Three lower bounds compared for a quadratic-plus-quartic potential on the line

(a) A particle on the line has H = −d²/dx² + V with V = 4x⁴ − x²/2 (ħ²/2m = 1). E₀ is its lowest energy. Bound E₀ by a solvable potential, by a factorization and by Temple's inequality.
(b) E₀ is its lowest energy among odd states. The rest is as in (a).

Bounds are rounded outwards (lower ones down, upper ones up), and energy variances are rounded up. Gaps, percentages and ratios of misses come from the rounded numbers as printed.

(a) The ground state has no node, so work among even states. By symmetry all formulas are written for x > 0.

The harmonic potential V₀ = 9x²/4 has levels eₙ = (3/2)(4n + 1). Since
  V − V₀ + 1/2 = 4x⁴ − 11x²/4 + 1/2 = 4(x² − 11/32)² + 7/256 ≥ 0
min–max gives E₀ ≥ 3/2 − 1/2 = 1.

For real W(x), integrating ‖ψ′ + Wψ‖² by parts gives H = A†A + U, with A = d/dx + W and U = V + W′ − W² (W(0) = 0 leaves no boundary term). As A†A ≥ 0, E₀ ≥ inf U, and a number lies under U if the difference can be written with no negative term. With W = bx² + ax, U = (4 − b²)x⁴ − 2abx³ − (a² + 1/2)x² + 2bx + a, and inf U is largest near a = 1.37 and b = 0.754. For W = 5x²/8 + 11x/8,
  W′ = 5x/4 + 11/8 and W² = 25x⁴/64 + 55x³/32 + 121x²/64
  U = 231x⁴/64 − 55x³/32 − 153x²/64 + 5x/4 + 11/8
  U − 4/3 = (x − 2/3)²(231x²/64 + 99x/32 + 3/32) + 7x²/192 ≥ 0
so E₀ ≥ 4/3 > 1.3333.

Let E₁ be the next level in this sector. The harmonic potential V₀ = 9x² has levels eₙ = 3(4n + 1). Since
  V − V₀ + 17/3 = 4x⁴ − 19x²/2 + 17/3 = 4(x² − 19/16)² + 5/192 ≥ 0
min–max gives E₁ ≥ 15 − 17/3 = 28/3. If E₁ ≥ ρ, then (H − E₀)(H − ρ) ≥ 0, so a state of mean energy η < ρ and variance σ² gives Temple's bounds η − σ²/(ρ − η) ≤ E₀ ≤ η.

For ψ = (1 + x²)φ with φ = e^(−7x²/4), (H − 2)ψ = (4x⁶ − 35x⁴/4 + 11x²/4 − 1/2)φ. Averaging over the normalized φ², ⟨xⁿ⁺²⟩/⟨xⁿ⟩ = (n + 1)/7, so ⟨x²⟩ = 1/7, ⟨x⁴⟩ = 3/49, ⟨x⁶⟩ = 15/343, ⟨x⁸⟩ = 15/343, ⟨x¹⁰⟩ = 135/2401 and ⟨x¹²⟩ = 1485/16807. Then
  ‖ψ‖² = ⟨x⁴ + 2x² + 1⟩ = 3/49 + 2/7 + 1 = 66/49
  (ψ, (H − 2)ψ) = ⟨4x⁸ − 19x⁶/4 − 6x⁴ + 9x²/4 − 1/2⟩ = 60/343 − 285/1372 − 18/49 + 9/28 − 1/2 = −397/686
  ‖(H − 2)ψ‖² = ⟨16x¹² − 70x¹⁰ + 1577x⁸/16 − 417x⁶/8 + 261x⁴/16 − 11x²/4 + 1/4⟩ = 23760/16807 − 1350/343 + 23655/5488 − 6255/2744 + 783/784 − 11/28 + 1/4 = 49009/134456
so η = 2 + (−397/686)/(66/49) = 1451/924 and σ² = (49009/134456)/(66/49) − (397/924)² < 0.0861. Thus E₀ ≥ 1451/924 − 0.0861/(28/3 − 1451/924) > 1.5592.

So 1.5592 ≤ E₀ ≤ 1.5704, a gap of 0.71% of the zero-point energy (1.58). Numerically (uncertified) E₀ ≈ 1.56697. On the same scale the lower bounds 1.0000, 1.3333 and 1.5592 miss it by 36%, 15% and 0.49%, and the upper by 0.22%. Here Temple's inequality comes 0.23367/0.00777 ≈ 30 times closer than the factorization.

(b) Writing ψ = xf(|x|) makes f a radial function in 3 dimensions, with ∇²f = f″ + 2f′/x and weight x². Below, x stands for |x|.

The harmonic potential V₀ = 4x² has levels eₙ = 2(4n + 3). Since
  V − V₀ + 81/64 = 4x⁴ − 9x²/2 + 81/64 = 4(x² − 9/16)² ≥ 0
min–max gives E₀ ≥ 6 − 81/64 = 303/64.

For real W(x), integrating ‖f′ + Wf‖² by parts gives H = A†A + U, with A = d/dx + W and U = V + div W − W², where div W = W′ + 2W/x (it is enough to treat f that vanish near x = 0). With W = kx² + bx + a, U = (4 − k²)x⁴ − 2bkx³ − (2ak + b² + 1/2)x² + (4k − 2ab)x + 3b − a² + 2a/x, and inf U is largest near a = 0.218, b = 0.995 and k = 1.42. For W = 3x²/2 + 9x/10 + 1/4,
  div W = 6x + 27/10 + 1/(2x) and W² = 9x⁴/4 + 27x³/10 + 39x²/25 + 9x/20 + 1/16
  U = 7x⁴/4 − 27x³/10 − 103x²/50 + 111x/20 + 211/80 + 1/(2x)
  x(U − 141/25) = 7x⁵/4 − 27x⁴/10 − 103x³/50 + 111x²/20 − 1201x/400 + 1/2 = (x − 2/5)²[(x − 1)²(7x/4 + 1/5) + 2(x − 473/400)² + 35423/990000] + (1369/63360)(x − 766/925)² ≥ 0
so E₀ ≥ 141/25 = 5.64.

The harmonic potential V₀ = 9x² has levels eₙ = 3(4n + 3). Since
  V − V₀ + 17/3 = 4x⁴ − 19x²/2 + 17/3 = 4(x² − 19/16)² + 5/192 ≥ 0
min–max gives E₁ ≥ 21 − 17/3 = 46/3.

For f = φ = e^(−3x²/2), (H − 9)f = (4x⁴ − 19x²/2)φ. Averaging over the normalized φ², ⟨xⁿ⁺²⟩/⟨xⁿ⟩ = (n + 3)/6, so ⟨x²⟩ = 1/2, ⟨x⁴⟩ = 5/12, ⟨x⁶⟩ = 35/72 and ⟨x⁸⟩ = 35/48. Then
  (f, (H − 9)f) = ⟨4x⁴ − 19x²/2⟩ = 5/3 − 19/4 = −37/12
  ‖(H − 9)f‖² = ⟨16x⁸ − 76x⁶ + 361x⁴/4⟩ = 35/3 − 665/18 + 1805/48 = 1775/144
so η = 9 − 37/12 = 71/12 and σ² = 1775/144 − (37/12)² = 203/72. Thus E₀ ≥ 71/12 − (203/72)/(46/3 − 71/12) = 2539/452 > 5.617.

So 5.640 ≤ E₀ ≤ 5.917, a gap of 4.8% of the height above the bottom of the well (5.76). Numerically (uncertified) E₀ ≈ 5.7440. On the same scale the lower bounds 4.734, 5.640 and 5.617 miss it by 18%, 1.8% and 2.2%, and the upper by 3.0%. Here the factorization comes 0.127/0.104 ≈ 1.2 times closer than Temple's inequality.